Weighted clusters for the spin-1/2 XY model on the Union Jack lattice, J = (−1, −1), Δ = 0

Spins 1/2 sit on the infinite Union Jack lattice (the dual of the tiling 4.8²). Its 2D cell has two sites (A, B), and A(1,0) is A shifted by (1,0) cells. Each cell's six bonds form two symmetry classes:
class 1, J₁ = −1: A–A(1,0), A–A(0,1) (making a connected net)
class 2, J₂ = −1: A–B, A–B(1,0), A–B(0,−1), A–B(1,−1) (making a connected net)
H = Σ J (SˣᵢSˣⱼ + SʸᵢSʸⱼ + Δ SᶻᵢSᶻⱼ) counts each bond once, with Δ = 0 and ħ = 1. Bound the ground-state energy per site, e.

Bounds are rounded outwards (lower ones down, upper ones up). Gaps and percentages come from the printed numbers.

Let t₁, t₂ be the means of ⟨SˣSˣ + SʸSʸ⟩ over each class and z₁, z₂ those of ⟨SᶻSᶻ⟩ over each class. Then e = −t₁ − 2t₂. One bond splits by its total Sᶻ, with levels −0.5, 0.5, 0. Term by term, e ≥ −3 × 0.5 = −1.5000.

Any state bounds e from above. These repeat a unit along the given cell vectors, perhaps with commuting or disjoint gates on top, so that interval arithmetic can evaluate them on the infinite lattice.
optimized unit | repeated by | e ≤
two unentangled spins | (1,0) (0,1) | −0.75 + 10⁻⁶
two spins with 6 commuting gates exp(−iθSᶻSᶻ), one a bond, in local axes | (1,0) (0,1) | −0.7901
one 16-site cluster | (2,2) (2,−2) | −0.7794
one 16-site cluster joined by three 4-site gates | (2,2) (2,−2) | −0.7907

For Anderson's cluster bound, spread one cell's total couplings, −2 for t₁, −4 for t₂, 0 for z₁ and 0 for z₂, over the matching terms in a cluster, to make an operator W. Averaged over its symmetry copies, ⟨W⟩ = 2e in the ground state, so e ≥ λ/2 for its lowest eigenvalue λ. The weights can be tuned, and other terms added with weights that cancel over equivalent places, since neither changes that average. These are six of 50 clusters tried with tuned weights, each the best trade-off of bound and simplicity in its size range, except V, picked as a weaker contrast:
I, B with its four neighbours: B, A, A(−1,0), A(0,1), A(−1,1)
II, A with six of its eight neighbours: A, B, B(0,−1), A(0,1), A(0,−1), B(1,0), B(1,−1)
III, A with its eight neighbours: A, B, B(1,0), B(0,−1), B(1,−1), A(1,0), A(−1,0), A(0,1), A(0,−1)
IV, a class-1 bond with ten of its twelve neighbours: A, A(1,0), B(1,0), B(1,−1), A(0,1), A(0,−1), A(1,1), A(1,−1), B, B(0,−1), B(2,0), B(2,−1)
V, a class-1 square with eight of its 17 neighbours: A, A(1,0), A(1,1), A(0,1), B, B(2,0), B(1,1), B(1,−1), B(0,1), B(0,−1), B(2,1), B(2,−1)
VI, a class-1 bond with its twelve neighbours: A, A(1,0), B(1,0), B(1,−1), A(−1,0), A(2,0), A(0,1), A(0,−1), A(1,1), A(1,−1), B, B(0,−1), B(2,0), B(2,−1)

The table has certified lower bounds on e, with the number of free weights in brackets. The gap is from a row's best bound to the best trial state's energy, relative to that energy's magnitude, 0.7907.
cluster | sites | bonds by class | equal weights | tuned weights | added pair terms | added four-site terms | gap | seconds
I | 5 | 4+4 | −0.9115 | none free | none free | none free | 15% | <0.1
II | 7 | 2+8 | −0.8868 | −0.8643 (2) | −0.8643 (4) | −0.8643 (10) | 9.3% | 0.4
III | 9 | 4+12 | −0.8633 | −0.8423 (2) | none free | −0.8423 (3) | 6.5% | 0.6
IV | 12 | 7+16 | −0.8530 | −0.8319 (10) | −0.8307 (20) | not run | 5.1% | 3
V | 12 | 4+12 | −0.8523 | −0.8519 (2) | −0.8484 (6) | not run | 7.3% | 1
VI | 14 | 9+20 | −0.8485 | −0.8227 (14) | −0.8205 (32) | not run | 3.8% | 12
On VI, tuned weights close 45% of the gap from −0.8485 and added pair terms 3.8%. The 9 sites of III beat the 12 of V by 0.0061.

Number the sites of VI from 1 to 14. Each row's terms share its weight evenly.
for | terms | equal weight | mean in a ground state of that W | tuned weight
t₁ | 1–2 | −2/9 | 0.249 | −1.91
t₁ | 1–5, 2–6 | −4/9 | 0.273 | −0.42
t₁ | 1–7, 1–8, 2–9, 2–10 | −8/9 | 0.268 | 0.2
t₁ | 7–9, 8–10 | −4/9 | 0.286 | 0.13
t₂ | 1–3, 1–4, 2–3, 2–4 | −0.8 | 0.266 | −2.22
t₂ | 1–11, 1–12, 2–13, 2–14 | −0.8 | 0.274 | −0.91
t₂ | 3–7, 3–9, 4–8, 4–10 | −0.8 | 0.295 | −1.34
t₂ | 5–11, 5–12, 6–13, 6–14 | −0.8 | 0.314 | 0.18
t₂ | 7–11, 8–12, 9–13, 10–14 | −0.8 | 0.293 | 0.29
z₁ | 1–2 | 0 | −0.019 | −1.57
z₁ | 1–5, 2–6 | 0 | −0.032 | 0.23
z₁ | 1–7, 1–8, 2–9, 2–10 | 0 | −0.029 | 1.3
z₁ | 7–9, 8–10 | 0 | −0.048 | 0.04
z₂ | 1–3, 1–4, 2–3, 2–4 | 0 | −0.028 | −0.63
z₂ | 1–11, 1–12, 2–13, 2–14 | 0 | −0.031 | 0.86
z₂ | 3–7, 3–9, 4–8, 4–10 | 0 | −0.050 | −0.85
z₂ | 5–11, 5–12, 6–13, 6–14 | 0 | −0.073 | 0.21
z₂ | 7–11, 8–12, 9–13, 10–14 | 0 | −0.057 | 0.41
Equal weights let t₂ be 0.266 on 1–3 but 0.314 on the equivalent 5–11. Tuning gives these two terms the weights −0.56 and 0.045, and both means become 0.279 in a mixture of the tuned W's lowest states. For total Sᶻ = 0, 1, 2, 3, 4, W's lowest levels are −1.6455, −1.6450, −1.6289, −1.5928, −1.5293, and no other sector goes below the least of them. With these rounded weights, interval Cholesky factorization proves W ≥ −1.6455, so e ≥ −0.8228. The table's −0.8227 comes from a separate certificate, with the weights tuned to seven decimals.

The best lower bound is the table's entry for VI with added pair terms, whose certificate isn't printed. So −0.8205 ≤ e ≤ −0.7907, which is 0.0407 to 0.0705 below the unentangled state's −0.75. Quantum Monte Carlo on 968 sites at temperature 1/40 gives an uncertified −0.7977 ± 0.0002, 77% of the way from the lower bound to the upper.
uncertified mean | optimum of cluster VI | best trial state | difference × coefficient in e
t₁ | 0.2642 | 0.2530 | 0.0112
t₂ | 0.2782 | 0.2689 | 0.0186
z₁ | −0.0202 | −0.0141 | 0.0000
z₂ | −0.0321 | −0.0277 | 0.0000
The last column adds up to 0.0298, which is cluster VI's gap.

Retuning cluster IV, without added terms, at other values of Δ gives these bounds, beside its uncertified means:
Δ | e ≥ | t₁ | t₂ | z₁ | z₂
−0.6 | −0.8946 | 0.27 | 0.28 | −0.03 | −0.04
−0.4 | −0.8726 | 0.27 | 0.28 | −0.03 | −0.04
−0.2 | −0.8517 | 0.27 | 0.28 | −0.03 | −0.04
0.2 | −0.8133 | 0.27 | 0.28 | −0.03 | −0.03
0.4 | −0.7958 | 0.27 | 0.28 | −0.03 | −0.03
0.8 | −0.7642 | 0.27 | 0.27 | −0.02 | −0.02
Used as a trial state at another Δ, the original ground state has energy e + (−z₁ − 2z₂)(Δ), which can't be below that row's bound. Since e ≤ −0.7907, Δ = 0.8 gives z₁ + 2z₂ ≤ (−0.7642 + 0.7907)/(−0.8) ≤ −0.033 and Δ = −0.6 gives z₁ + 2z₂ ≥ (−0.8946 + 0.7907)/0.6 ≥ −0.174.